Boundary terms in a cluster bound for the extended Hubbard model on the triangular lattice at n = 5/6

Spin-½ electrons move on an infinite two-dimensional lattice. The bond vectors, in the lattice basis, are (1,0), (0,1), (1,1). Each site has six bonds.

  H = Σ_bonds [−t T_ij + V n_i n_j] + Σ_sites U d_i,

with T_ij = Σ_σ (c†_iσ c_jσ + h.c.), n_i = n_i↑ + n_i↓ and d_i = n_i↑ n_i↓. Here t = 1, V = 2 and U = 8. There are n = 5/6 electrons per site, and e is the ground-state energy per site.

Take the cluster 00 01 10 11 12 21, with sites numbered 1 to 6 in that order. Sites are named by position, so 10 is the site at (1,0). Which equalities between the means of equivalent operators raise its lower bound on e most, starting from equal weights?

Bounds are rounded outwards (lower ones down, upper ones up). Gaps and percentages come from the printed numbers.

Averaging a ground state over the lattice's symmetries keeps its energy and gives equivalent terms equal means. So if a cluster operator h has the same total coefficient, for each type of term, as one cell of H − μ Σ n_i, then e − (5/6)μ = ⟨h⟩, which is at least the lowest level λ of h over all sectors of particle number and Sᶻ. Each bound has its own best μ, and a cluster's means refer to a mixture of the lowest states of h with the right density. The cluster has the bonds 12 13 14 24 25 34 36 45 46. Equal weights give
  h = −(1/3)(T_12 + T_13 + T_14 + T_24 + T_25 + T_34 + T_36 + T_45 + T_46) + (4/3)(d_1 + d_2 + d_3 + d_4 + d_5 + d_6) + (2/3)(n_1 n_2 + n_1 n_3 + n_1 n_4 + n_2 n_4 + n_2 n_5 + n_3 n_4 + n_3 n_6 + n_4 n_5 + n_4 n_6) − μ[(1/6)(n_1 + n_2 + n_3 + n_4 + n_5 + n_6)],
and e ≥ 0.8203 at μ ≈ 7.94. The largest sector has 400 states. Some of the means that should agree are (uncertified)
  d_1 0.121, d_2 0.063, d_4 0.009, d_5 0.327;
  T_12 0.825, T_14 0.548, T_24 0.510, T_25 1.422, T_45 0.543;
  n_1 n_2 0.510, n_1 n_4 0.162, n_2 n_4 0.097, n_2 n_5 0.583, n_4 n_5 0.222;
  n_1 0.978, n_2 0.635, n_4 0.204, n_5 1.274.

Upper bounds come from trial states. Uncorrelated sites, filled at random so as to minimize just the on-site terms, have energy 25/6. A Hartree–Fock state in a tripled cell (local spins up to 0.31, hardly any net spin) gives e ≤ 2.9953. Separate strips holding 5/6 of the bonds, in matrix-product states of bond dimension 120, give e ≤ 2.9800. A gap is the distance from a lower bound to 2.9800, relative to the energy 25/6 − 2.9800 ≈ 1.1867 gained over the uncorrelated sites.

If operators F and G are equivalent in the lattice, a multiple of F − G may be added to h, and the best one forces ⟨F⟩ = ⟨G⟩. Below, operators are averaged over the permutations generated by (2 3)(5 6). We write S_i for the spin at i, X_ij = Σ_σ (c†_iσ c_jσ + h.c.) n_i,−σ, Y_ij = Σ_σ (c†_iσ c_jσ + h.c.)(n_i,−σ − n_j,−σ)² and R_kij = c†_k↑ c†_k↓ (c_i↓ c_j↑ + c_j↓ c_i↑) + h.c. For the five types of operator whose means disagree most, among simple ones on up to three orbitals, imposing just the most violated relation gives
  n_5 n_6 − n_2 n_3, with mean 1.169: e ≥ 0.9869;
  Y_25 − Y_24, with mean 1.102: e ≥ 1.2499;
  n_5 − n_4, with mean 1.070: e ≥ 1.6693;
  n_1 T_25 − n_2 T_34, with mean 1.033: e ≥ 1.0380;
  X_52 − X_42, with mean 0.980: e ≥ 1.3297.
Each step below makes such trials and keeps the best, reoptimizing all coefficients. An arrow is a translation, and ~ another symmetry.
step | F | G | their sites | ⟨F⟩, ⟨G⟩ before | both after | lower bound | its rise as a share of the starting gap
1 | n_5 | n_4 | 12 → 11 | 1.274, 0.204 | 0.811 | 1.6693 | 39%
2 | Y_25 | Y_14 | 01 12 → 00 11 | 0.925, 0.280 | 0.702 | 1.7615 | 4.3%
3 | T_25 | T_45 | 01 12 ~ 11 12 | 1.054, 0.734 | 0.871 | 1.8036 | 1.9%
4 | Y_12 | Y_24 | 00 01 ~ 01 11 | 0.593, 0.358 | 0.448 | 1.8351 | 1.5%
5 | n_2 T_56 | n_5 T_23 | 01 12 21 ~ 12 01 10 | −0.004, −0.357 | −0.172 | 1.8579 | 1.1%
6 | n_4 n_5 n_6 | n_1 n_2 n_3 | 11 12 21 → 00 01 10 | 0.544, 0.238 | 0.390 | 1.8847 | 1.2%
7 | n_1 S_4·S_5 | n_1 S_2·S_5 | 00 11 12 ~ 00 01 12 | −0.035, −0.220 | −0.080 | 1.9206 | 1.7%
8 | d_4 | d_5 | 11 → 12 | 0.156, 0.061 | 0.134 | 1.9876 | 3.1%
9 | n_1 n_4 n_5 | n_1 n_2 n_5 | 00 11 12 ~ 00 01 12 | 0.481, 0.333 | 0.359 | 2.0046 | 0.8%
10 | n_2 n_3 n_4 | n_1 n_4 n_5 | 01 10 11 ~ 00 11 12 | 0.585, 0.359 | 0.436 | 2.0264 | 1.0%
11 | T_56 | T_23 | 12 21 → 01 10 | −0.024, −0.189 | −0.142 | 2.0369 | 0.5%
12 | R_524 | R_412 | 12 01 11 ~ 11 00 01 | 0.212, 0.102 | 0.140 | 2.0530 | 0.7%

At step 8 the largest mismatch, 0.105 between n_1 T_56 and n_5 T_16, would have gained 0.0011, against 0.0670 for the one kept. Steps 2, 4, 5, 6, 7, 9, 10, 11 and 12 bring in operators that h did not contain. Rounded to three decimals, the final certificate, at μ = 12.842, adds to h
  1.96(n_5 − n_4) + 0.207(Y_25 − Y_14) + 0.29(T_25 − T_45) + 0.232(Y_12 − Y_24) − 0.03(n_2 T_56 − n_5 T_23) + 0.04(n_4 n_5 n_6 − n_1 n_2 n_3) + 0.21(n_1 S_4·S_5 − n_1 S_2·S_5) + 1.671(d_4 − d_5) + 0.496(n_1 n_4 n_5 − n_1 n_2 n_5) + 0.178(n_2 n_3 n_4 − n_1 n_4 n_5) + 0.145(T_56 − T_23) + 0.288(R_524 − R_412).
With 0, 1, 2, … electrons the lowest levels are about 0.00, −4.44, −7.48, −8.41, −8.649, −8.649, −8.649, −8.648, −8.618, −7.62, −6.67, −1.53, 6.32. The proved minimum gives e ≥ −8.6490 + 12.842 × 5/6 ≥ 2.0526. A separate certificate, not shown, has less rounded coefficients, and its own minimum over all particle numbers gives 2.0530.

Optimizing the weights of H's terms imposes 14 relations and gives 2.0441. Whole families, with P_ij = c†_i↑ c†_i↓ c_j↓ c_j↑ + h.c. and S_ij = ½ c†_i σ c_j + h.c. (σ being the Pauli matrices), add to that:
family | more relations | lower bound | share of that gap closed
+ S_k·S_ij | 23 | 2.1436 | 11%
+ n_k T_ij | 23 | 2.1134 | 7.4%
+ R_kij | 23 | 2.1091 | 6.9%
+ T_ij | 2 | 2.0934 | 5.3%
+ n_k S_i·S_j | 23 | 2.0928 | 5.2%
+ d_k T_ij | 23 | 2.0897 | 4.9%
+ X_ij | 13 | 2.0881 | 4.7%
+ Y_ij | 6 | 2.0708 | 2.9%
+ d_k S_i·S_j | 23 | 2.0651 | 2.2%
+ S_i·S_j | 6 | 2.0540 | 1.1%
+ n_k n_i n_j | 7 | 2.0490 | 0.5%
+ n_i d_j | 13 | 2.0482 | 0.4%
+ P_ij | 6 | 2.0471 | 0.3%
+ d_i d_j | 6 | 2.0459 | 0.2%
+ the families on up to two orbitals together | 54 | 2.1481 | 11%
The first eight families' largest mismatches at the optimized weights are S_2·S_13 0.092 against S_5·S_46 −0.070; n_2 T_56 0.400 against n_5 T_23 −0.297; R_546 0.080 against R_213 −0.067; T_56 0.374 against T_23 −0.398; n_5 S_4·S_6 −0.059 against n_1 S_2·S_5 −0.133; d_2 T_56 0.066 against d_5 T_23 −0.025; X_56 0.162 against X_23 −0.068; Y_56 0.176 against Y_23 −0.110.
The family n_i n_j, with two relations, gains next to nothing alone and has no row. The last row took 5 s from a warm start, and the twelve chosen relations reach 93% of its gain over their starting point.

The gap 0.8319 of the best bound splits among the terms of H by the difference of their uncertified means:
term | coefficient per site | mean in the bound | in the best trial state | part of the gap
d_i | 8 | 0.1078 | 0.0655 | −0.338
T_ij | −3 | 0.7768 | 0.4902 | 0.860
n_i n_j | 6 | 0.6027 | 0.6544 | 0.310

Result: 2.1481 ≤ e ≤ 2.9800, a gap of 70%. The lower bound comes from adding the families on up to two orbitals together, by a separate certificate that is not shown. The best mean-field energy found, 2.9953, is too high by 0.0153 to 0.8472.